20 bosons on Haldane's sphere at 2l = 8 with V₀ and V₂ repulsion

N = 20 bosons share the 9 orbitals of one Landau level on a sphere, a finite shell with l = 4. That is the value 2l = (1/2) N − 2 of the Read–Rezayi ν = 2 state. With n_m the number of pairs of angular momentum 2l − m (m even), and Haldane's pseudopotentials V_m as coefficients,
H = n₀ + 0.75 n₂.
Bound the ground-state energy E.

Bounds are rounded outwards (lower ones down, upper ones up), and the certificate's constant down. Gaps come from the printed numbers.

The 5 numbers n_m ≥ 0 sum to 190. Spread evenly over the pair states they give 112.94, the mean energy of all 3,108,105 states. The occupations 7 0 0 0 0 0 13 0 0 of the L_z orbitals give E ≤ 86.68. An unrestricted condensate (30 ms) gives E ≤ 89.46. The best vector in 61,731 occupation states (3 s) gives E ≤ 80.54. Gaps to the best upper bound are given as shares of the 32.40 gained below that mean.

Minimizing ⟨H⟩ over mean n_m, under conditions that every state obeys, bounds E from below. The rank-k density multipole has the square G_k = 20 + 2 Σ R_k(m) n_m ≥ 0, where the 6j symbol in R_k(m) = 9(−1)^m{4 4 8−m; 4 4 k} makes it a polynomial in x = (8 − m)(9 − m)/40 − 1: R₁ = x, R₂ = (120 x² + 3 x − 40)/77.
With G₁ alone, the minimum 65.38 has n₀ = 850/13 and n₄ ≈ 124.62, where R₁ ≈ 0.800, −0.500 and G₁ = 0. Dually, with rounded multipliers, every V_m ≥ 0.3846 + 0.7692 R₁, and Σ R_k n_m ≥ −10, so E ≥ 190·0.3846 − 10·0.7692 ≥ 65.38.
With G₁, …, G₄ alone, the minimum 68.96 has n₀ ≈ 68.97, n₄ ≈ 111.72 and n₈ ≈ 9.31, where R₄ ≈ 0.098, −0.233, 1.000 and G₁ = G₄ = 0. Dually, again with rounded multipliers, every V_m ≥ 0.4145 + 0.6972 R₁ + 0.2827 R₄, so E ≥ 190·0.4145 − 10·0.9799 ≥ 68.95.
With G₁, …, G₅ alone, the minimum 76.40 has n₀ ≈ 76.41, n₄ ≈ 74.80, n₆ ≈ 33.78 and n₈ ≈ 5.01, where R₅ ≈ 0.028, −0.290, 0.432, −1.000 and G₁ = G₄ = G₅ = 0.
Each row gives the bound, and the multipole that its minimum violates most, both from unrounded n_m.
conditions | E ≥ | gap | worst multipole | time
G_k, k ≤ 1 | 65.38 | 47% | G₅ = −49 | <1 ms
G_k, k ≤ 2 | 65.38 | 47% | G₅ = −49 | <1 ms
G_k, k ≤ 3 | 65.38 | 47% | G₅ = −49 | <1 ms
G_k, k ≤ 4 | 68.96 | 36% | G₅ = −60 | <1 ms
G_k, k ≤ 5 | 76.40 | 13% | all ≥ 0 | <1 ms

A rounded certificate for the full linear program subtracts
0.304 G₁ + 0.195 G₄ + 0.125 G₅
from H, leaving the constant −12.48000 and pair energies ≥ 0.46709. So E ≥ 190·0.46709 − 12.48000 ≥ 76.26. The best trial state's excess of 4.28 over that sits, by unrounded values, in G₄ (53%), G₅ (31%), G₁ (7%) and n₂ (6%), with the other 3% in smaller terms. The unrounded certificate, which isn't printed, proves the stronger 76.40.

In all, 76.40 ≤ E ≤ 80.54, with the lower bound from the unrounded certificate.

The mean n_m at each optimum, and the structure factor from all the unrounded n_m (uncertified):
m | x | spread evenly | linear program | best trial
0 | 0.80 | 71.78 | 76.41 | 53.25
2 | 0.05 | 54.89 | 0 | 36.39
4 | −0.50 | 38.00 | 74.80 | 89.71
6 | −0.85 | 21.11 | 33.78 | 10.62
8 | −1.00 | 4.22 | 5.01 | 0.03
G_k/20 for k = 1, …, 8, linear program: 0, 6.21, 5.26, 0, 0, 2.50, 4.29, 3.95.
Best trial: 0.05, 1.11, 5.81, 0.58, 0.53, 4.48, 4.98, 2.44.

With the same H and other fluxes:
2l | E ≥ | E ≤
6 | 92.19 | 96.71
7 | 85.45 | 92.04
8 | 76.40 | 80.54
9 | 66.43 | 71.21
The cusp E(7) + E(9) − 2E(8) lies between −9.20 and 10.45, which leaves its sign open.